Ising model on the fluorite lattice, with J₁, J₂ and J₃

The infinite fluorite lattice has sites (0,0,0) of type A and (1,1,−1), (1,1,1) of type B, repeated with periods (2,2,0), (2,0,2) and (0,2,2), with metric R² = x² + y² + z². Each site has a spin σ = ±1, and H = Σ J σᵢσⱼ, counting each pair once, with couplings labelled by symmetry class.

class | R² | example | pairs per site
1 | 3 | (0,0,0) to (1,1,1), A–B | 8/3
2 | 4 | (−1,1,1) to (1,1,1), B–B | 2
3 | 8 | (−1,−1,1) to (1,1,1), B–B | 4

Bound the ground-state energy per site, E₀, for (J₁, J₂, J₃) = (3, −1, 2), (−20, −8, 21), (−20, −9, 14) and (−4, 1, 2).

With spatial averages C = ⟨σᵢσⱼ⟩, the energy per site is E = (8/3)J₁C₁ + 2J₂C₂ + 4J₃C₃. An inequality that holds in every state of a small cluster can be averaged over all the cluster's symmetry images. That makes it a linear constraint on these moments in any configuration, periodic or not. Below, a, b, c, … are the values on a cluster's sites, in order, and brackets give the classes of their pairs. Each step adds a constraint that the last optimum violates, and minimizes E again. The steps were picked from a wider search, with the final certificate known.

For (3, −1, 2), E = 8C₁ − 2C₂ + 8C₃. Term by term, E ≥ −18 at the moments (C₁, C₂, C₃) = (−1, 1, −1).
On the triangle a (0,0,0), b (−1,−1,1), c (1,1,1) [ab, ac in class 1; bc in 3], ⟨(a+b+c)²⟩ = 3 + 4C₁ + 2C₃ ≥ 1, as the sum is odd, so L₁ = 1 + 2C₁ + C₃ ≥ 0. It was −2 at the last optimum; now linear programming gives E ≥ −10 at (0, 1, −1).
On the equilateral triangle a (1,1,−1), b (1,−1,1), c (3,1,1) [all pairs in class 3], (a+b+c)² ≥ 1 gives L₂ = 1 + 3C₃ ≥ 0. It was −2; now E ≥ −22/3 at (−1/3, 1, −1/3).
On (1,−1,1), (−1,1,1), (1,1,1) [ac, bc in 2; ab in 3], (a+b−c)² ≥ 1 gives L₃ = 1 − 2C₂ + C₃ ≥ 0. It was −4/3; now E ≥ −6 at (−1/3, 1/3, −1/3).
On the centred tetrahedron a (−1,−1,−1), b (1,1,−1), c (0,0,0), d (1,−1,1), e (−1,1,1) [ac, bc, cd, ce in 1; ab, ad, ae, bd, be, de in 3], ⟨(a+b+c+d+e)²⟩ = 5 + 8C₁ + 12C₃ ≥ 1, so L₄ = 1 + 2C₁ + 3C₃ ≥ 0. It was −2/3; now E ≥ −5 at (−1/2, 1/2, 0).
On a (1,1,−1), b (0,0,0), c (1,−1,1), d (−1,1,1), e (1,1,1) [ab, bc, bd, be in 1; ae, ce, de in 2; ac, ad, cd in 3], ⟨(a+b+c+d−e)²⟩ = 5 + 4C₁ − 6C₂ + 6C₃ ≥ 1, so L₅ = 2 + 2C₁ − 3C₂ + 3C₃ ≥ 0. It was −1/2; now E ≥ −14/3 at (−1/2, 1/3, 0).
The certificate is E + 14/3 = 2L₁ + (4/3)L₄ + (2/3)L₅, in which no term is negative. From above, a search of periodic cells suggests σ = −1 only at (1,1,1), (3,1,1), (1,3,1), (3,3,1), (1,1,3), (1,3,3), with periods (4,0,0), (0,4,0), (0,0,4) (12-site cell). Per cell 24 of 32, 8 of 24 and 24 of 48 pairs are antiparallel, which matches the optimum, so E₀ = −14/3.
Relative to the ordering energy (a uniformly random configuration’s energy minus this one’s), 14/3, the gap went 286%, 114%, 57%, 29%, 7.1%, 0, and dropping one constraint reopens it to 29% (L₁), 19% (L₄) or 7.1% (L₅). For general couplings the multipliers are 2J₁ − 2J₃ on L₁, (2J₂ + 6J₃ − 2J₁)/3 on L₄ and −2J₂/3 on L₅. Varying J₃ alone, the proof holds for 4/3 ≤ J₃ ≤ 3. Below 4/3 the structure is beaten by σ = +1 on type A and σ = −1 on type B, with moments (−1, 1, 1). Above 3 it is beaten by σ = −1 only where y ≡ 1 mod 4 (6-site cell), with moments (0, 1/3, −1/3).

For (−20, −8, 21), E = −(160/3)C₁ − 16C₂ + 84C₃. With L₁ to L₅, E ≥ −260/3 at (1, 1/3, −1/3).
On the sites of L₁, (b+c−a)² ≥ 1 gives L₆ = 1 − 2C₁ + C₃ ≥ 0. It was −4/3; now E ≥ −460/9 at (1/3, 1/3, −1/3).
On the sites of L₄, ⟨(a+b−c+d+e)²⟩ = 5 − 8C₁ + 12C₃ ≥ 1, so L₇ = 1 − 2C₁ + 3C₃ ≥ 0. It was −2/3; now E ≥ −104/3 at (1/2, 1/2, 0).
On the sites of L₅, ⟨(a−b+c+d−e)²⟩ = 5 − 4C₁ − 6C₂ + 6C₃ ≥ 1, so L₈ = 2 − 2C₁ − 3C₂ + 3C₃ ≥ 0. It was −1/2; now E ≥ −100/3 at (0, 1/3, −1/3).
The certificate is E + 100/3 = 4L₃ + 24L₇ + (8/3)L₈. Take σ = −1 only where y ≡ 1 mod 4 (6-site cell). Per cell 8 of 16, 4 of 12 and 16 of 24 pairs are antiparallel, which matches the optimum, so E₀ = −100/3.
Relative to the ordering energy, 100/3, the gap went 160%, 53%, 4.0%, 0, and dropping one constraint reopens it to 43% (L₇) or 4.0% (L₈). Dropping just L₃ costs nothing. In this structure (0,2,2) and (0,0,0) and their periodic copies can each change at no cost, and no two share a term, so the residual entropy is at least (1/3) ln 2 per site.

For (−20, −9, 14), E = −(160/3)C₁ − 18C₂ + 56C₃. With L₁ to L₈, E ≥ −98/3 at (1/2, 1/3, 0).
The certificate is E + 98/3 = 12L₆ + (26/3)L₇ + 6L₈. Take σ = −1 only at (1,1,1), (3,1,1), with periods (4,0,0), (0,4,0), (0,0,4) (12-site cell). Per cell 8 of 32, 8 of 24 and 24 of 48 pairs are antiparallel, which matches the optimum, so E₀ = −98/3.
Relative to the ordering energy, 98/3, dropping one constraint reopens the gap to 24% (L₆), 18% (L₇) or 9.2% (L₈). The simpler choice of σ = −1 only where x + y − z ≡ 0, 1, 7 mod 8 (6-site cell) has moments (1/2, 0, 0), so the certificate's nonzero term is L₈ = 1, and it lies 6·1 = 6 above the lower bound.

For (−4, 1, 2), E = −(32/3)C₁ + 2C₂ + 8C₃. With L₁ to L₈, E ≥ −22/3 at (1/2, −1, 0).
On (0,0,0), (−1,1,1), (1,1,1) [ab, ac in 1; bc in 2], (b+c−a)² ≥ 1 gives L₉ = 1 − 2C₁ + C₂ ≥ 0. It was −1; now E ≥ −16/3 at (1/2, 0, 0).
The certificate is E + 16/3 = L₆ + (7/3)L₇ + 2L₉. Take σ = −1 only where x + y − z ≡ 0, 1, 7 mod 8 (6-site cell). Per cell 4 of 16, 6 of 12 and 12 of 24 pairs are antiparallel, which matches the optimum, so E₀ = −16/3.
Relative to the ordering energy, 16/3, the gap went 38%, 0, and dropping one constraint reopens it to 4.2% (L₆), 29% (L₇) or 38% (L₉). For general couplings the multipliers are −2J₁ − 3J₂ − 2J₃ on L₆, (2J₁ + 3J₂ + 6J₃)/3 on L₇ and 2J₂ on L₉. Varying J₃ alone, the proof holds for 5/6 ≤ J₃ ≤ 5/2. Below 5/6 the structure is beaten by σ = +1 everywhere, with moments (1, 1, 1).

The searches whose results were kept took 0.9 s.